The vorticity at which a superconducting disc nucleates in a uniform field

The linearized Ginzburg–Landau operator H = (−i∇ − A)² acts on the continuum disc r < 1, with ∂ψ/∂r = −2ψ at r = 1. The field is B = 14, plus a line of 2/3 flux quanta at the centre, where ψ vanishes, so A_φ = (2/3)/r + 7r. Which angular factor e^(imφ) has the lowest level E, and what is E?

Bounds, including those on the potential, are rounded outwards (lower ones down, upper ones up). Gaps come from the printed numbers.

The enclosed flux is Φ = 2/3 + 7r² quanta, and sector m has the potential (m − Φ)²/r². Since 2/3 ≤ Φ ≤ 23/3, any m < 0 or m > 8 has a higher potential everywhere than the nearer of those two, and can't be lowest. Put x = r² and write the radial function as r^|m − 2/3| f(x). For f > 0 obeying the boundary conditions, a sector's lowest level lies within the range of Hf/f (Barta). When its numerator and denominator are expanded in x^j(1 − x)^(n − j), with n the larger degree, Hf/f is a weighted mean of the ratios of their coefficients. Numerical solutions suggest separating the sectors at 12.1.

The potential alone exceeds 18.6 for m = 0.

m = 4: Hf = [−12x f″ − 52f′ − (140 − 147x)f]/3, with f′(1) = −(8/3)f(1).
  f = 284 − 959x + 1638x² − 1857x³ + 1538x⁴ − 947x⁵ + 415x⁶ − 115x⁷ + 15x⁸, f′ = −959 + 3276x − 5571x² + 6152x³ − 4735x⁴ + 2490x⁵ − 805x⁶ + 120x⁷,
  Hf/f = (10108 − 33656x + 53103x² − 40610x³ − 14799x⁴ + 79786x⁵ − 97489x⁶ + 60785x⁷ − 19005x⁸ + 2205x⁹)/(852 − 2877x + 4914x² − 5571x³ + 4614x⁴ − 2841x⁵ + 1245x⁶ − 345x⁷ + 45x⁸).
The ratios are 10108/852 ≈ 11.86, 57316/4791 ≈ 11.96, 147743/12570 ≈ 11.75, 237815/19839 ≈ 11.99, 245576/20622 ≈ 11.91, 172934/14616 ≈ 11.83, 84406/7047 ≈ 11.98, 26577/2229 ≈ 11.92, 5032/420 ≈ 11.98, 428/36 ≈ 11.89, all below 12.1.

m = 1: Hf = [−12x f″ − 16f′ − (14 − 147x)f]/3, with f′(1) = −(7/6)f(1).
  f = 106 − 342x + 523x² − 475x³ + 269x⁴ − 88x⁵ + 13x⁶, f′ = −342 + 1046x − 1425x² + 1076x³ − 440x⁴ + 78x⁵,
  Hf/f = (3988 − 8918x − 596x² + 27579x³ − 45431x⁴ + 34847x⁵ − 13118x⁶ + 1911x⁷)/(318 − 1026x + 1569x² − 1425x³ + 807x⁴ − 264x⁵ + 39x⁶).
The ratios are 3988/318 ≈ 12.54, 18998/1200 ≈ 15.83, 29644/2091 ≈ 14.18, 30409/2160 ≈ 14.08, 20145/1407 ≈ 14.32, 8046/585 ≈ 13.75, 2027/147 ≈ 13.79, 262/18 ≈ 14.56, all above 12.1.

m = 2: Hf = [−12x f″ − 28f′ − (56 − 147x)f]/3, with f′(1) = −(5/3)f(1).
  f = 56 − 186x + 304x² − 310x³ + 211x⁴ − 94x⁵ + 25x⁶ − 3x⁷, f′ = −186 + 608x − 930x² + 844x³ − 470x⁴ + 150x⁵ − 21x⁶,
  Hf/f = (2072 − 5672x + 3994x² + 8032x³ − 21666x⁴ + 23081x⁵ − 13118x⁶ + 3843x⁷ − 441x⁸)/(168 − 558x + 912x² − 930x³ + 633x⁴ − 282x⁵ + 75x⁶ − 9x⁷).
The ratios are 2072/168 ≈ 12.33, 10904/786 ≈ 13.87, 22306/1710 ≈ 13.04, 28916/2232 ≈ 12.96, 24924/1893 ≈ 13.17, 14129/1068 ≈ 13.23, 5263/393 ≈ 13.39, 1182/87 ≈ 13.59, 125/9 ≈ 13.89, all above 12.1.

m = 3: Hf = [−12x f″ − 40f′ − (98 − 147x)f]/3, with f′(1) = −(13/6)f(1).
  f = 247 − 831x + 1418x² − 1599x³ + 1309x⁴ − 789x⁵ + 335x⁶ − 89x⁷ + 11x⁸, f′ = −831 + 2836x − 4797x² + 5236x³ − 3945x⁴ + 2010x⁵ − 623x⁶ + 88x⁷,
  Hf/f = (9034 − 29725x + 45887x² − 32788x³ − 16175x⁴ + 68745x⁵ − 79037x⁶ + 47055x⁷ − 14161x⁸ + 1617x⁹)/(741 − 2493x + 4254x² − 4797x³ + 3927x⁴ − 2367x⁵ + 1005x⁶ − 267x⁷ + 33x⁸).
The ratios are 9034/741 ≈ 12.19, 51581/4176 ≈ 12.35, 133311/10986 ≈ 12.13, 214977/17421 ≈ 12.34, 224408/18237 ≈ 12.31, 159629/13059 ≈ 12.22, 78734/6393 ≈ 12.32, 25395/2067 ≈ 12.29, 4930/402 ≈ 12.26, 452/36 ≈ 12.56, all above 12.1.

m = 5: Hf = [−12x f″ − 64f′ − (182 − 147x)f]/3, with f′(1) = −(19/6)f(1).
  f = 171 − 588x + 1015x² − 1159x³ + 962x⁴ − 590x⁵ + 256x⁶ − 70x⁷ + 9x⁸, f′ = −588 + 2030x − 3477x² + 3848x³ − 2950x⁴ + 1536x⁵ − 490x⁶ + 72x⁷,
  Hf/f = (6510 − 22127x + 34810x² − 24657x³ − 15057x⁴ + 58330x⁵ − 66682x⁶ + 39716x⁷ − 11928x⁸ + 1323x⁹)/(513 − 1764x + 3045x² − 3477x³ + 2886x⁴ − 1770x⁵ + 768x⁶ − 210x⁷ + 27x⁸).
The ratios are 6510/513 ≈ 12.69, 36463/2853 ≈ 12.78, 92154/7401 ≈ 12.45, 146297/11538 ≈ 12.68, 149159/11823 ≈ 12.62, 102910/8238 ≈ 12.49, 49006/3891 ≈ 12.59, 15039/1200 ≈ 12.53, 2795/219 ≈ 12.76, 238/18 ≈ 13.22, all above 12.1.

m = 6: Hf = [−12x f″ − 76f′ − (224 − 147x)f]/3, with f′(1) = −(11/3)f(1).
  f = 106 − 365x + 600x² − 598x³ + 374x⁴ − 136x⁵ + 22x⁶, f′ = −365 + 1200x − 1794x² + 1496x³ − 680x⁴ + 132x⁵,
  Hf/f = (3996 − 8258x − 8655x² + 54600x³ − 87362x⁴ + 67490x⁵ − 24920x⁶ + 3234x⁷)/(318 − 1095x + 1800x² − 1794x³ + 1122x⁴ − 408x⁵ + 66x⁶).
The ratios are 3996/318 ≈ 12.57, 19714/1131 ≈ 17.43, 25713/1908 ≈ 13.48, 27315/1911 ≈ 14.29, 19188/1176 ≈ 16.32, 6500/447 ≈ 14.54, 1523/96 ≈ 15.86, 125/9 ≈ 13.89, all above 12.1.

m = 7: Hf = [−12x f″ − 88f′ − (266 − 147x)f]/3, with f′(1) = −(25/6)f(1).
  f = 257 − 890x + 1438x² − 1377x³ + 810x⁴ − 272x⁵ + 40x⁶, f′ = −890 + 2876x − 4131x² + 3240x³ − 1360x⁴ + 240x⁵,
  Hf/f = (9958 − 13081x − 50666x² + 175908x³ − 232919x⁴ + 155902x⁵ − 50624x⁶ + 5880x⁷)/(771 − 2670x + 4314x² − 4131x³ + 2430x⁴ − 816x⁵ + 120x⁶).
The ratios are 9958/771 ≈ 12.92, 56625/2727 ≈ 20.76, 79966/4485 ≈ 17.83, 74893/4374 ≈ 17.12, 50963/2631 ≈ 19.37, 18836/969 ≈ 19.44, 3945/201 ≈ 19.63, 358/18 ≈ 19.89, all above 12.1.

m = 8: Hf = [−12x f″ − 100f′ − (308 − 147x)f]/3, with f′(1) = −(14/3)f(1).
  f = 163 − 584x + 968x² − 944x³ + 562x⁴ − 190x⁵ + 28x⁶, f′ = −584 + 1936x − 2832x² + 2248x³ − 950x⁴ + 168x⁵,
  Hf/f = (8196 − 12999x − 32824x² + 127320x³ − 171264x⁴ + 114254x⁵ − 36554x⁶ + 4116x⁷)/(489 − 1752x + 2904x² − 2832x³ + 1686x⁴ − 570x⁵ + 84x⁶).
The ratios are 8196/489 ≈ 16.76, 44373/1671 ≈ 26.55, 61298/2661 ≈ 23.04, 55075/2523 ≈ 21.83, 36656/1473 ≈ 24.89, 13273/525 ≈ 25.28, 2700/105 ≈ 25.71, 245/9 ≈ 27.22, all above 12.1.

So the ground state has m = 4. Polynomials fitted to flatten Hf/f about the numerical energies, checked exactly, for it and for m = 3, which lies about 0.373 higher:
degree | E ≥ | E ≤ | m = 3 level ≥ | ≤ | E's gap/splitting | seconds
3 | −6 | 18 | −3 | 17 | 64 | 0.007
4 | 7.7 | 14.6 | 8.6 | 14.5 | 18 | 0.008
6 | 11.78 | 12.03 | 12.17 | 12.39 | 0.67 | 0.02
8 | 11.9061 | 11.9101 | 12.2795 | 12.2831 | 0.011 | 0.02
11 | 11.9080973 | 11.9081008 | 12.2813228 | 12.2813259 | 9.4e-6 | 0.04

The candidate sectors' lowest levels are about 32.283 (m = 0), 13.779 (m = 1), 13.137 (m = 2), 12.281 (m = 3), 11.908 (m = 4), 12.663 (m = 5), 14.948 (m = 6), 18.986 (m = 7) and 24.903 (m = 8). The commutator bound H ≥ B would claim 14, which is false here: it omits a boundary term.

The lowest sector as B is scaled, with the flux line fixed:
factor | m | lower | upper
0.3 | 1 | 4.4049 | 4.4050
0.55 | 1 | 7.1048 | 7.1049
0.85 | 3 | 10.3051 | 10.3052
1 | 4 | 11.9080 | 11.9082
1.1 | 4 | 13.0688 | 13.0689